Testing eight moments of three qubits

X, Y, Z are Pauli matrices. Does any state have these means?
  (a) ⟨X₁⟩ = 0, ⟨X₂⟩ = 0.4, ⟨X₃⟩ = −0.8, ⟨X₁X₃⟩ = 0.2, ⟨X₂X₃⟩ = −0.4, ⟨X₂Z₃⟩ = 0.4, ⟨X₁X₂X₃⟩ = 0.4, ⟨X₁X₂Z₃⟩ = 0.4
  (b) ⟨X₁⟩ = 0.1, ⟨X₂⟩ = 0, ⟨X₃⟩ = 0.3, ⟨X₁X₃⟩ = −0.5, ⟨X₂X₃⟩ = −0.3, ⟨X₂Z₃⟩ = 0.4, ⟨X₁X₂X₃⟩ = 0.5, ⟨X₁X₂Z₃⟩ = 0.5
  (c) ⟨X₁⟩ = 0.9, ⟨X₂⟩ = 0.7, ⟨X₃⟩ = 0.5, ⟨X₁X₃⟩ = 0.3, ⟨X₂X₃⟩ = 0.3, ⟨X₂Z₃⟩ = −0.8, ⟨X₁X₂X₃⟩ = 0.5, ⟨X₁X₂Z₃⟩ = −0.7
  (d) ⟨X₁⟩ = −0.5, ⟨X₂⟩ = 0.6, ⟨X₃⟩ = −0.2, ⟨X₁X₃⟩ = 0.5, ⟨X₂X₃⟩ = −0.9, ⟨X₂Z₃⟩ = −0.2, ⟨X₁X₂X₃⟩ = 0.7, ⟨X₁X₂Z₃⟩ = 0

(a) For A = x₁·X₂ + x₂·X₁X₂ + x₃·X₃ + x₄·X₂X₃ + x₅·Z₃ with real x, every state has ⟨A†A⟩ = xᵀMx ≥ 0. Here Mᵢⱼ is the real part of ⟨Oᵢ†Oⱼ⟩, for the operators O in A:
  M₁₁ = 1; M₁₂ = ⟨X₁⟩; M₁₃ = ⟨X₂X₃⟩; M₁₄ = ⟨X₃⟩; M₁₅ = ⟨X₂Z₃⟩
  M₂₂ = 1; M₂₃ = ⟨X₁X₂X₃⟩; M₂₄ = ⟨X₁X₃⟩; M₂₅ = ⟨X₁X₂Z₃⟩
  M₃₃ = 1; M₃₄ = ⟨X₂⟩; M₃₅ = 0
  M₄₄ = 1; M₄₅ = 0
  M₅₅ = 1
With the given numbers, M = [[1, 0, −0.4, −0.8, 0.4], [0, 1, 0.4, 0.2, 0.4], [−0.4, 0.4, 1, 0.4, 0], [−0.8, 0.2, 0.4, 1, 0], [0.4, 0.4, 0, 0, 1]]. No principal 2 × 2 minor is negative. Completing squares,
  5xᵀMx = (1/5)(2x₁ + 2x₂ + 5x₅)² + (1/5)(−2x₁ + 2x₂ + 5x₃ + 2x₄)² + (1/85)(17x₁ − 16x₄)² + (1/85)(17x₂ + x₄)² + (20/17)x₄².

No square has a negative coefficient, which proves nothing by itself. But the means are those of |↑↑↓⟩ + |↓↑↑⟩ + 2|↓↓↑⟩ − 2|↓↓↓⟩ (with Z = 1 on ↑), of squared norm 10.

(b) With the given numbers, M = [[1, 0.1, −0.3, 0.3, 0.4], [0.1, 1, 0.5, −0.5, 0.5], [−0.3, 0.5, 1, 0, 0], [0.3, −0.5, 0, 1, 0], [0.4, 0.5, 0, 0, 1]]. Completing squares,
  10xᵀMx = (1/10)(−3x₁ + 5x₂ + 10x₃)² + (1/10)(3x₁ − 5x₂ + 10x₄)² + (1/5)(4x₁ + 5x₂ + 5x₅)² + 5x₁² + 5x₅².

The means pass, and are those of |↑↑↑⟩ − 2|↑↑↓⟩ + 2|↑↓↑⟩ + |↑↓↓⟩ + 3|↓↑↑⟩ + |↓↑↓⟩, of squared norm 20.

(c) With the given numbers, M = [[1, 0.9, 0.3, 0.5, −0.8], [0.9, 1, 0.5, 0.3, −0.7], [0.3, 0.5, 1, 0.7, 0], [0.5, 0.3, 0.7, 1, 0], [−0.8, −0.7, 0, 0, 1]]. Completing squares,
  10xᵀMx = (1/10)(−8x₁ − 7x₂ + 10x₅)² + (1/10)(3x₁ + 5x₂ + 10x₃ + 7x₄)² + (1/260)(19x₁ + 26x₂ − 5x₄)² + (1/88660)(341x₁ + 849x₄)² − (1066/341)x₄².

The squared forms are independent, so a negative coefficient makes xᵀMx negative for some x, and no state has these means. For example, A = 3X₂ − 2X₁X₂ + X₃ − 2X₂X₃ + Z₃ demands 19 − 12⟨X₁⟩ + 6⟨X₂X₃⟩ − 12⟨X₃⟩ + 6⟨X₂Z₃⟩ − 4⟨X₁X₂X₃⟩ + 8⟨X₁X₃⟩ − 4⟨X₁X₂Z₃⟩ − 4⟨X₂⟩ ≥ 0, but 19 − 12·0.9 + 6·0.3 − 12·0.5 + 6·(−0.8) − 4·0.5 + 8·0.3 − 4·(−0.7) − 4·0.7 = −0.4.

(d) With the given numbers, M = [[1, −0.5, −0.9, −0.2, −0.2], [−0.5, 1, 0.7, 0.5, 0], [−0.9, 0.7, 1, 0.6, 0], [−0.2, 0.5, 0.6, 1, 0], [−0.2, 0, 0, 0, 1]]. Completing squares,
  10xᵀMx = (2/5)(−x₁ + 5x₅)² + (1/10)(−5x₁ + 10x₂ + 7x₃ + 5x₄)² + (1/30)(x₁ + 5x₃ + 15x₄)² + (1/960)(−85x₁ + 64x₃)² − (147/320)x₁².

No state has these means: A = 4X₂ − X₁X₂ + 5X₃ − 2X₂X₃ + Z₃ demands 47 − 8⟨X₁⟩ + 40⟨X₂X₃⟩ − 16⟨X₃⟩ + 8⟨X₂Z₃⟩ − 10⟨X₁X₂X₃⟩ + 4⟨X₁X₃⟩ − 2⟨X₁X₂Z₃⟩ − 20⟨X₂⟩ ≥ 0, but 47 − 8·(−0.5) + 40·(−0.9) − 16·(−0.2) + 8·(−0.2) − 10·0.7 + 4·0.5 − 20·0.6 = −0.4.